Lower bounds from smaller clusters, for a biexciton with hole masses 3 and 2 and electron mass 1 in a plane

Four point charges move in a continuous plane, with H = Σ pᵢ²/2mᵢ + Σᵢ<ⱼ qᵢqⱼ/rᵢⱼ and ħ = 1. Particles 1 to 4 have charges +1, +1, −1, −1 and masses 3, 2, 1, 1. E is the bottom of the spectrum, at zero total momentum, with identical particles symmetric in space. Labels such as 13 name groups of particles. Bound E by splitting H.

Bounds are rounded outwards (lower ones down, upper ones up), with each ν in the sums over pairs rounded down. Gaps, and percentages of them, come from the printed numbers.

If H is split into pieces, E is at least the sum of their ground energies. An attraction −g/r with kinetic energy νk²/2, where the momentum k is conjugate to the separation, has the ground energy −2g²/ν. An isolated pair has ν = 1/mᵢ + 1/mⱼ:
attracting pairs | g | ν | energy alone
13, 14 | 1 | 4/3 | −1.5
23, 24 | 1 | 1.5 | −4/3

Drop the repulsions (12, 34) and divide each particle's kinetic energy equally among its attractions. Rounded down, the pairs get ν₁₃ = ν₁₄ = 2/3; ν₂₃ = ν₂₄ = 0.75, so E ≥ −2[2 × 1/(2/3) + 2 × 1/0.75] ≥ −11.334. Better, particle 1 gives 0.5 to 13 and 0.5 to 14; 2 gives 0.5 to 23 and 0.5 to 24; 3 gives 0.54 to 13 and 0.46 to 23; 4 gives 0.54 to 14 and 0.46 to 24. Then ν₁₃ = ν₁₄ = 0.7066; ν₂₃ = ν₂₄ = 0.71, and E ≥ −2[2 × 1/0.7066 + 2 × 1/0.71] ≥ −11.295.

At zero total momentum p₁ can be eliminated, and any combination Σcₙpₙ with cⱼ − cᵢ = 1 (and c₁ = 0) is conjugate to the separation of i and j. A semidefinite program picks
k₁₃ = 0.422p₂ + p₃ + 0.253p₄, ν₁₃ = 0.973
k₁₄ = 0.422p₂ + 0.253p₃ + p₄, ν₁₄ = 0.973
k₂₃ = −0.485p₂ + 0.515p₃ − 0.151p₄, ν₂₃ = 1.03
k₂₄ = −0.485p₂ − 0.151p₃ + 0.515p₄, ν₂₄ = 1.03
To three decimals, Σνk² is 0.831p₂² + 1.332p₃² + 1.332p₄² + 0.665p₂·p₃ + 0.665p₂·p₄ + 0.664p₃·p₄, and twice the kinetic energy is 0.833p₂² + 1.333p₃² + 1.333p₄² + 0.667p₂·p₃ + 0.667p₂·p₄ + 0.667p₃·p₄. Unrounded, the latter minus the former is positive semidefinite. So E ≥ −2[2 × 1/0.973 + 2 × 1/1.03] ≥ −7.995.

A triple can also keep part of a repulsion. Each takes a positive part of the kinetic form, which fixes its three ν (rounded here, with their shares of the isolated values; the rest of each is spent in triples that lack that pair). Its energy is at least inf (hφ)/φ for its Hamiltonian h and any φ > 0 (Barta). Here log φ is a polynomial of 255 terms in compactified distances, and Bernstein expansions verify the infimum. With optimized shares:
134: potential −0.47/r₁₃ − 0.47/r₁₄ + 0.56/r₃₄, with ν₁₃ = 0.5217 (39%), ν₁₄ = 0.5217 (39%), ν₃₄ = 0.2065 (10%). Its pair 13 alone would have −0.8468, and the triple is above −0.9030.
234: potential −0.39/r₂₃ − 0.39/r₂₄ + 0.44/r₃₄, with ν₂₃ = 0.4949 (33%), ν₂₄ = 0.4949 (33%), ν₃₄ = 0.1269 (6.3%). Its pair 23 alone would have −0.6147, and the triple is above −0.6874.
123 (and likewise 124): potential −0.53/r₁₃ − 0.61/r₂₃ + 0.5/r₁₂, with ν₁₃ = 0.7472 (56%), ν₂₃ = 0.9044 (60%), ν₁₂ = 0.1010 (12%). Its pair 23 alone would have −0.8229, and the triple is above −1.0829, by a smaller φ of 107 terms.
So E ≥ −0.9030 − 0.6874 − 2 × 1.0829 ≥ −3.757.

From above, 200 correlated Gaussians give E ≤ −3.139, in ball arithmetic. Relative to that energy:
pieces | E ≥ | gap | seconds
pairs, equal shares | −11.334 | 261% | –
pairs, tuned shares | −11.295 | 260% | –
pairs, mixed momenta | −7.995 | 155% | 0.02
triples | −3.757 | 20% | 190
Thus −3.757 ≤ E ≤ −3.139, from the row for triples. Triples close 87% of the gap that pairs leave.

The rest is uncertified. The triples' own trial energies add up to −3.680, so up to about 12% of their gap comes from bounding them, and the rest from the splitting. With the repulsions dropped, the best triples would give about −7.58. In the Gaussian state the repulsion is 1.27 (12) and 1.24 (34), or 52% of the pairs' gap of 4.856. Each triple's mean in that state exceeds its bound. The last column is the loss, relative to |E|, of the best splitting without that triple and its copies.
triple | mean | excess, over all copies | loss without it
134 | −0.7242 | 0.1788 | 10%
234 | −0.5256 | 0.1618 | 7.6%
123 (×2) | −0.9448 | 0.2762 | 60%

The relaxations' optimal ⟨1/r⟩, beside the Gaussian state's:
pairs | coupling | pairs' optimum | triples' optimum | Gaussians
12 | +1 | dropped | 1.2 | 1.27
13, 14 | −1 | 4.11 | 2.5 | 2.30
23, 24 | −1 | 3.88 | 2.3 | 2.09
34 | +1 | dropped | 0.94 | 1.24